From D towards DQG, one inequality at a time: nitramide (N₂H₂O₂) with N1–N2 at 2.3 Å, (8e, 8o)

The model geometry is planar C2v, with these bond lengths in Å: N1–N2 1.35; N2–O1, N2–O2 1.21; N1–H1, N1–H2 1.01. Angles: O1–N2–N1 116°, H1–N1–N2 117°. From there N1–N2 is set to 2.3 Å, the pieces moving rigidly. H is the Coulomb Hamiltonian of 8 electrons in the 8 natural orbitals of a ¹A₁ CASSCF/cc-pVDZ solution, with 12 inner orbitals (6 a₁, 2 b₁, 4 b₂) kept full. This finite model is defined by its integrals in double precision, and its lower bounds say nothing about the continuum.

Orbitals (C2v labels; main atomic weights):
1 (a₁): σ(N–H); N1 2s 63%, H 1s 33%
2 (b₂): σ(N–H); N1 2p 60%, H 1s 39%
3 (a₂): nonbonding π; O 2p 99%
4 (a₁): σ(N1–N2); N1 2p 42%, N2 2p 24%, O 2p 18%
5 (a₁): σ*(N1–N2); N1 2p 41%, N2 2p 22%, O 2p 17%
6 (b₁): π*(N–O); O 2p 50%, N2 2p 44%
7 (b₂): σ*(N–H); H 1s 59%, N1 2p 37%
8 (a₁): σ*(N–H); H 1s 59%, N1 2s 24%

The determinant Φ with occupations |22220000⟩ lies at −259.4589 hartree. E is H's lowest singlet eigenvalue, in millihartree (mEh) from there, and −E will be called the correlation energy. Starting from the D lower bound, how much does each short violated inequality of type Q or G buy?

Energy bounds are rounded outwards (lower ones down, upper ones up). The gaps and percentages that follow come from the printed numbers.

⟨H⟩ is linear in the one- and two-electron density matrices (the moments), so its minimum under conditions that every state obeys is a lower bound, here certified in interval arithmetic. The minimizing moments are called the optimum. With annihilators a, occupations n = a†a and their total N, ⟨B†B⟩ ≥ 0 for any linear combination B of monomials aa (D), a†a† (Q) or a†a (G). The moments are spin-invariant, and obey the sum rules ⟨X(N − 8)⟩ = ⟨XS_z⟩ = 0 for X = 1 or a†a.

Full CI (480 ¹A₁ functions) gives a state Ψ with the leading weights |22220000⟩ 0.771, |22202000⟩ 0.158, |22020200⟩ 0.043, |22002200⟩ 0.0084, |11220011⟩ 0.0043, |20220020⟩ 0.0033 and occupations 1.987, 1.977, 1.896, 1.657, 0.343, 0.104, 0.019, 0.017. Ψ proves E ≤ −175.42 and is numerically exact, so a lower bound's gap to that is its own slack. D gives E ≥ −5177.2, a gap of 2851% of the correlation energy, and DQG gives E ≥ −186.40 (6.3%, in 0.1 s). Each step below finds a few monomials that expose a violation in the last optimum, imposes the condition on all their combinations (a small block of its matrix), and minimizes again. Progress is given as a share of the way from D to DQG. Moments are uncertified, and those of the D optimum include the occupations 3.683, 0.006, 3.994, 0.007, 0.004, 0.006, 0.001, 0.299.

Step 1. The optimum violates G on orbitals 1 [σ(N–H)] and 3 [nonbonding π]. For B = a†₃↑a₁↓, B†B = n₁↓(1−n₃↑) = n₁↓ − n₁↓n₃↑ has the mean 0.052 in Ψ, but −5.525 in that optimum. Then E ≥ −4771.4, up by 405.8, and 8.1% of the way.

Step 2. The optimum violates Q on orbital 1 [σ(N–H)]. For B = a†₁↑a†₁↓, B†B = (1−n₁↑)(1−n₁↓) = 1 − n₁↑ − n₁↓ + n₁↑n₁↓ has the mean 0.003 in Ψ, but −2.636 in that optimum. Then E ≥ −3901.3, up by 870.1, and 26% of the way.

Step 3. The optimum violates G on orbitals 2 [σ(N–H)] and 3 [nonbonding π]. For B = a†₃↑a₂↓, B†B = n₂↓(1−n₃↑) = n₂↓ − n₂↓n₃↑ has the mean 0.051 in Ψ, but −3.594 in that optimum. Then E ≥ −3759.1, up by 142.2, and 28% of the way.

Step 4. The optimum violates G on orbitals 1 [σ(N–H)] and 3 [nonbonding π]. For B = a†₁↑a₃↑, B†B = (1−n₁↑)n₃↑ = n₃↑ − n₁↑n₃↑ has the mean 0.006 in Ψ, but −1.094 in that optimum. Then E ≥ −3721.3, up by 37.8, and 29% of the way.

Step 5. The optimum violates G on orbitals 1 [σ(N–H)] and 4 [σ(N1–N2)]. For B = a†₁↑a₄↑, B†B = (1−n₁↑)n₄↑ = n₄↑ − n₁↑n₄↑ has the mean 0.005 in Ψ, but −0.763 in that optimum. Then E ≥ −3638.4, up by 82.9, and 31% of the way.

Step 6. The optimum violates Q on orbital 2 [σ(N–H)]. For B = a†₂↑a†₂↓, B†B = (1−n₂↑)(1−n₂↓) = 1 − n₂↑ − n₂↓ + n₂↑n₂↓ has the mean 0.007 in Ψ, but −0.753 in that optimum. Then E ≥ −3581.7, up by 56.7, and 32% of the way.

Step 7. The optimum violates Q on orbital 3 [nonbonding π]. For B = a†₃↑a†₃↓, B†B = (1−n₃↑)(1−n₃↓) = 1 − n₃↑ − n₃↓ + n₃↑n₃↓ has the mean 0.052 in Ψ, but −0.607 in that optimum. Then E ≥ −3526.4, up by 55.3, and 33% of the way.

Step 8. The optimum violates G on orbitals 1 [σ(N–H)], 4 [σ(N1–N2)] and 5 [σ*(N1–N2)]. Take B₁ = a†₄↑a₁↓ and B₂ = a†₅↑a₁↓.
rounded mean of | Ψ | after step 7
B₁†B₁ = n₁↓(1−n₄↑) = n₁↓ − n₁↓n₄↑ | 0.170 | 0.039
B₂†B₂ = n₁↓(1−n₅↑) = n₁↓ − n₁↓n₅↑ | 0.823 | −0.070
B₁†B₂ = −n₁↓a†₅↑a₄↑ | 0.000 | −1.088
The last column's −0.070 for B₂ is already impossible, and the cross term makes it worse. For B = B₁ + B₂, ⟨B†B⟩ = 0.039 − 0.070 − 2×1.088 = −2.207, against 0.993 in Ψ. Then E ≥ −3487.7, up by 38.7, and 34% of the way.

Step 9. The optimum violates G on orbitals 1, 2 [σ(N–H)]. Take B₁ = a†₂↓a₁↓ and B₂ = a†₁↑a₂↑.
rounded mean of | Ψ | after step 8
B₁†B₁ = n₁↓(1−n₂↓) = n₁↓ − n₁↓n₂↓ | 0.011 | 0.142
B₂†B₂ = (1−n₁↑)n₂↑ = n₂↑ − n₁↑n₂↑ | 0.006 | −0.246
B₁†B₂ = a†₁↓a₂↓a†₁↑a₂↑ = a†₁↑a†₁↓a₂↓a₂↑ | 0.003 | −0.921
The last column's −0.246 for B₂ is already impossible, and the cross term makes it worse. For B = B₁ + B₂, ⟨B†B⟩ = 0.142 − 0.246 − 2×0.921 = −1.946, against 0.023 in Ψ. Then E ≥ −3388.4, up by 99.3, and 36% of the way.

Step 10. The optimum violates G on orbitals 1, 2 [σ(N–H)], 3 [nonbonding π] and 6 [π*(N–O)]. Take B₁ = a†₂↑a₆↑ and B₂ = a†₁↑a₃↑.
rounded mean of | Ψ | after step 9
B₁†B₁ = (1−n₂↑)n₆↑ = n₆↑ − n₂↑n₆↑ | 0.001 | 0.277
B₂†B₂ = (1−n₁↑)n₃↑ = n₃↑ − n₁↑n₃↑ | 0.006 | 0.000
B₁†B₂ = a†₆↑a₂↑a†₁↑a₃↑ = −a†₁↑a†₆↑a₃↑a₂↑ | 0.000 | −0.790
In the last column B₂ has a mean square of about zero, which by Cauchy–Schwarz leaves no room for such a cross term. For B = B₁ + B₂, ⟨B†B⟩ = 0.277 + 0.000 − 2×0.790 = −1.303, against 0.007 in Ψ. Then E ≥ −3367.9, up by 20.5, and 36% of the way.

Some later steps, taken in the same way:
step | type | the block's lowest eigenvalue | E ≥ | of the way | gap over −E
15 | Q | −0.42 | −2870.2 | 46% | 1536%
20 | G | −0.46 | −2818.1 | 47% | 1506%
30 | G | −0.30 | −2504.3 | 54% | 1328%
40 | Q | −0.26 | −2167.6 | 60% | 1136%

At step 10, withdrawing the block of step 1, 2, 3, 4, 5, 6, 7, 8, 9 or 10 would cost 0.6, 581.3, under 0.1, under 0.1, 73.9, 166.6, 106.2, 109.5, 103.7 or 20.5 mEh. After step 40, the whole matrices still have an eigenvalue of −0.81 in Q and −3.1 in G.